Second-order bounds on the C–P midpoint density in H₂CPH₂⁺

H₂CPH₂⁺ has the twofold axis z pointing from C to P, and its two ends twisted by τ from the planar (yz) form. It has C–H = 1.10 Å, C–P = 1.64 Å, P–H′ = 1.40 Å, ∠HCP = 121°, ∠H′PC = 121° and τ = 0°. Ĥ is the Coulomb Hamiltonian of 10 electrons (14 more are frozen) in 9 orbitals: 6a₁² 2b₂² 7a₁² 3b₂² 2b₁² of Hartree–Fock (RHF) in cc-pVDZ, and the span of their 4 most occupied MP2 natural virtuals. Its rounded integrals define a finite-basis problem, not the continuum one. Energies are in Eh, with totals counted from E(RHF) = −380.612 Eh. The Fock levels are 6a₁ −1.047 (38% on P), 2b₂ −0.878 (35% on C), 7a₁ −0.827 (43% on C), 3b₂ −0.797 (38% on H′), 2b₁ −0.625 (60% on P), 3b₁ −0.112 (60% on C), 8a₁ 0.074 (50% on H′), 4b₂ 0.131 and 9a₁ 0.228 (54% on P). Percentages are uncertified weights of orbitals on sets of like atoms and, below, of vectors in excitations i → a of the RHF determinant (only the largest are listed).

ψ is the lowest of 1408 ¹A₁ states (in C₂v), and A is the C–P midpoint density, the density of all electrons halfway between those nuclei (in a₀⁻³). Operators are projected on these states. Enclose ⟨A⟩ in ψ with a width quadratic in the error of the trial states φ: the normalized Møller–Plesset wavefunctions through a given order. A sharp floor under the second level may be used. Bounds are rounded outwards. Widths are taken from the printed bounds; other table entries, intermediate steps and diagnostics use unrounded values.

As exceptions, shares of the width and ratios quoted in the text come from the printed numbers. The bound s on the sine of φ's angle to ψ is rounded up.

The one-electron matrix of A has the rounded eigenvalues 0 (×8), 0.068, and the frozen electrons add 0.0988. Filling the unrounded ones from either end with 5 pairs gives A₋ = 0.098 ≤ A ≤ A₊ = 0.235. The second ¹A₁ level (85% 2b₁ → 3b₁), rounded down, is β = 0.251. A verified Cholesky factorization of Ĥ − β plus a rank-one term proves that only ψ lies below it (this step needs the whole matrix, and is not timed below). Let E and a be the means in φ, r = (Ĥ − E)φ, σ = ‖r‖ and f = (A − a)φ. By Temple and Eckart, the sine of φ's angle to ψ is at most s = σ/√(σ² + (β − E)²).

For x ⊥ φ, subtracting [Ĥ, |x⟩⟨φ| − |φ⟩⟨x|] from A leaves ⟨A⟩ unchanged since ψ is an eigenstate (the hypervirial theorem). In φ, the mean becomes a′ = a − 2⟨r, x⟩ and the spread ρ = ‖f − Kx‖, where K is Ĥ − E projected off φ. Splitting ψ along and across φ then puts ⟨A⟩ between a′ ∓ 2sρ + s²(A∓ − a′ ∓ 2σ‖x‖), and solving Kx ≈ f removes the term linear in s.

Order 4 has E = −0.0688 and σ = 0.008886, so s = 0.008886/√(0.008886² + 0.3198²) ≈ 0.0278. It has a = 0.217370, ‖f‖ = 0.03184 and ⟨r, f⟩ = 2.23×10⁻⁵. On f, K has mean 0.71171 and root mean square 0.77974, so the best multiple is x = (0.71171/0.77974²) f = 1.17 f, with ρ = 0.03184×√(1 − (0.71171/0.77974)²) ≈ 0.0130. With x minimizing ρ among m vectors f, Kf, …:
m | ms | ρ | ‖x‖ | a′ | 2sρ | lower | upper
0 | – | 0.0318 | 0 | 0.217370 | 0.00177 | 0.2155 | 0.2192
1 | 4 | 0.0130 | 0.0373 | 0.217318 | 0.000723 | 0.2165 | 0.2181
2 | 8 | 0.00473 | 0.0491 | 0.217304 | 0.000263 | 0.21694 | 0.21759
4 | 14 | 0.00160 | 0.0518 | 0.217299 | 8.90×10⁻⁵ | 0.21711 | 0.21741
8 | 21 | 0.000353 | 0.0527 | 0.217290 | 1.96×10⁻⁵ | 0.21717 | 0.21733
16 | 31 | 2.43×10⁻⁶ | 0.0528 | 0.217287 | 1.35×10⁻⁷ | 0.21719 | 0.21731

At m = 16 the bounds are 0.217287 − 1.35×10⁻⁷ − 0.000772×(0.1193 + 0.00094) and 0.217287 + 1.35×10⁻⁷ + 0.000772×(0.0177 + 0.00094). The two terms in ρ are then 0.23% of the width, against 96% at m = 0. The last x is 84% 7a₁ → 8a₁ and 4.6% 2b₁ → 3b₁, and its largest contributions to a′ − a are −4.0×10⁻⁵ (7a₁ → 8a₁), −9.8×10⁻⁶ (2b₁ → 3b₁) and 8.6×10⁻⁶ (7a₁ 2b₁ → 3b₁ 8a₁).

Diagonalization gives 0.2172858, from which these errors are counted. Each row uses the first m within 15% of its best width (before clipping to A's range), and the last column divides its width by 0.00152, the distance from RHF's 0.21881 to the uncertified true 0.21729 (A₋ or A₊ marks a bound no better than that):
φ | dimension | σ | s | error of a | of the last a′ | width at m = 0 | m used | lower | upper | relative width
RHF | 1 | 0.285 | 0.751 | 0.0015 | 0.0011 | 0.14 | 2 | 0.12 | A₊ | 76
order 1 | 73 | 0.0934 | 0.287 | 0.00071 | 0.00012 | 0.045 | 8 | 0.206 | 0.221 | 9.9
order 2 | 737 | 0.0390 | 0.122 | 0.00038 | 2.5×10⁻⁵ | 0.018 | 8 | 0.2153 | 0.2178 | 1.6
order 3 | 1357 | 0.0183 | 0.0573 | 0.00019 | 6.1×10⁻⁶ | 0.0078 | 16 | 0.21689 | 0.21736 | 0.31
order 4 | 1408 | 0.00889 | 0.0278 | 8.4×10⁻⁵ | 1.6×10⁻⁶ | 0.0037 | 16 | 0.21719 | 0.21731 | 0.079
order 6 | 1408 | 0.00211 | 0.00661 | 1.3×10⁻⁵ | 9.8×10⁻⁸ | 0.00086 | 16 | 0.2172806 | 0.2172867 | 0.0040
order 8 | 1408 | 0.000480 | 0.00150 | 1.2×10⁻⁶ | <10⁻⁸ | 0.00020 | 16 | 0.2172855 | 0.2172859 | 0.00026

From order 1 to order 8, s falls 190-fold, the plain width 220-fold and the corrected one 38000-fold. The RHF value, 0.2188068996, is first excluded by order 2, and order 8 proves that correlation in this space lowers ⟨A⟩ by 0.0015209 to 0.0015214 a₀⁻³. Of the uncertified shift, −0.00152, changes of occupation (chiefly 7a₁ −0.022, 2b₁ −0.085, 3b₁ +0.084, 8a₁ +0.024 and 9a₁ +0.016) supply −0.00115. The other −0.00037 is off-diagonal, A_pq times the density matrix, with its largest terms from 7a₁–8a₁ (2×0.0218×(−0.00564) ≈ −0.00025), 6a₁–8a₁ (2×0.00186×(−0.0266) ≈ −9.9×10⁻⁵) and 7a₁–9a₁ (2×0.00128×(−0.0186) ≈ −4.8×10⁻⁵).

Changing C–P from 1.64 Å, with new orbitals, order 8 gives:
C–P | RHF | range | s | m | ρ | a′ | lower | upper
1.90 Å | 0.1498 | [0.046, 0.165] | 0.0045 | 16 | 7.4×10⁻⁶ | 0.1479946 | 0.1479924 | 0.1479950
2.20 Å | 0.0926 | [0.0148, 0.1074] | 0.020 | 16 | 1.1×10⁻⁵ | 0.091160 | 0.091132 | 0.091167
2.60 Å | 0.0445 | [0.003, 0.0613] | 0.023 | 16 | 1.6×10⁻⁵ | 0.044379 | 0.044356 | 0.044389

So ⟨A⟩ falls at each step from 1.64 Å to 2.60 Å.